The magnetization curve of the spin-½ Heisenberg J₁–J₄ chain

Each site n ∈ ℤ has a spin Sₙ of length ½ (ħ = 1), and

H = H₀ − h Sᶻ_total, with H₀ = Σₙ [Sₙ·Sₙ₊₁ + Sₙ·Sₙ₊₄].

Bound M, the ground state's Sᶻ per site, for h ≥ 0.

Bounds on energies, M and h are rounded outwards (lower ones down, upper ones up). Widths come from the printed bounds.

Let e(h) be the ground-state energy per site. At h = 2.7, the translates of

K = 0.3 S₁·S₂ + 0.2 S₂·S₃ + 0.2 S₃·S₄ + 0.3 S₄·S₅ + S₁·S₅ − Sᶻ₁ − 0.25 Sᶻ₂ − 0.2 Sᶻ₃ − 0.25 Sᶻ₄ − Sᶻ₅

add up to H. The lowest sectors of K begin at −0.833 for total Sᶻ = −½ (10 states), −1.1251 for ½ (10), −1.093 for 3/2 (5) and −0.85 for 5/2 (1). So e(2.7) ≥ −1.126.

Below, L ≤ e comes in the same way from clusters of up to eleven spins, with optimized weights. These are separate certificates, which are not printed, and L(2.7) = −0.998 improves on the bound from K. A matrix-product state with ⟨H₀⟩ ≤ ε and magnetization m (both rounded safely) gives e ≤ U = ε − hm, rounded up. Reversing all spins shows that M ≥ 0 for h > 0. A ground state at h is a trial state at h′, so (h′ − h)M ≤ U(h) − L(h′), and the best h′ on each side gives the last column. A cluster certificate proves M = 0.5 for h > 3.723.

h | ε | m | U | L | proved M
0 | −0.6088 | 0 | −0.6088 | −0.681 | within ±0.11
0.3 | −0.6073 | 0.0075 | −0.6095 | −0.685 | 0 to 0.14
0.6 | −0.5993 | 0.0251 | −0.6143 | −0.696 | 0 to 0.17
0.9 | −0.5713 | 0.0627 | −0.6277 | −0.71 | 0 to 0.20
1.2 | −0.5205 | 0.112 | −0.6549 | −0.733 | 0 to 0.23
1.5 | −0.4446 | 0.1666 | −0.6945 | −0.77 | 0.009 to 0.26
1.8 | −0.4446 | 0.1666 | −0.7444 | −0.814 | 0.04 to 0.29
2.1 | −0.3315 | 0.2253 | −0.8046 | −0.864 | 0.07 to 0.32
2.4 | −0.2737 | 0.2521 | −0.8787 | −0.926 | 0.12 to 0.35
2.7 | −0.1382 | 0.3058 | −0.9638 | −0.998 | 0.16 to 0.38
3 | −0.0626 | 0.3335 | −1.0631 | −1.092 | 0.22 to 0.42
3.3 | 0.1487 | 0.4009 | −1.1742 | −1.189 | 0.29 to 0.46
3.6 | 0.3452 | 0.4579 | −1.3032 | −1.3111 | 0.38 to 0.49
3.9 | 0.5 | 0.5 | −1.45 | −1.45 | 0.5

The trial states stay at m ≈ 1/6 (1/3 of saturation) from h = 1.5 to 1.8, but with U − L up to 0.0755 there, M is held only loosely. The trial state at h = 1.5 has, averaged over n, ⟨Sₙ·Sₙ₊₁⟩ = −0.196 and ⟨Sₙ·Sₙ₊₄⟩ = −0.249.

At h = 1.8, the rows 0.6 and 2.7 give (−0.696 + 0.7444)/1.2 ≤ M ≤ (−0.7444 + 0.998)/0.9. That interval depends on the cluster as follows. The row S₁…S₅ beats the −1.126 of K on the same cluster, because K has simple weights in place of the optimal ones.

cluster | L(0.6) | L(2.7) | M(1.8) | width, as a part of saturation | time
S₁…S₅ | −0.906 | −1.101 | 0 to 0.40 | 80% | 0.08 s
S₁…S₆ | −0.86 | −1.063 | 0 to 0.36 | 72% | 0.09 s
S₁…S₇ | −0.855 | −1.053 | 0 to 0.35 | 70% | 0.1 s
S₁…S₈ | −0.853 | −1.038 | 0 to 0.33 | 66% | 0.6 s
S₁…S₉ | −0.721 | −1.02 | 0.01 to 0.31 | 60% | 0.9 s
S₁…S₁₀ | −0.706 | −1.007 | 0.03 to 0.30 | 54% | 2 s
up to 11 spins | −0.696 | −0.998 | 0.04 to 0.29 | 50% | 3 s

The rounded table can't prove an exactly flat plateau, but it limits how wide one can be. A state of magnetization M has ⟨H₀⟩ ≥ L + hM for every row of the first table. To be a ground state it must lie at or below every trial energy, which is possible only between the fields listed here for chosen values of M.

M | ⟨H₀⟩ ≥ | lowest h | highest h
0 | −0.681 | 0 | (−0.4446 + 0.681)/0.1666 ≤ 1.42
1/6 | −0.514 | (−0.514 + 0.5993)/(1/6 − 0.0251) ≥ 0.60 | (−0.1382 + 0.514)/(0.3058 − 1/6) ≤ 2.71
1/4 | −0.323 | (−0.323 + 0.4446)/(0.25 − 0.1666) ≥ 1.45 | (−0.0626 + 0.323)/(0.3335 − 0.25) ≤ 3.12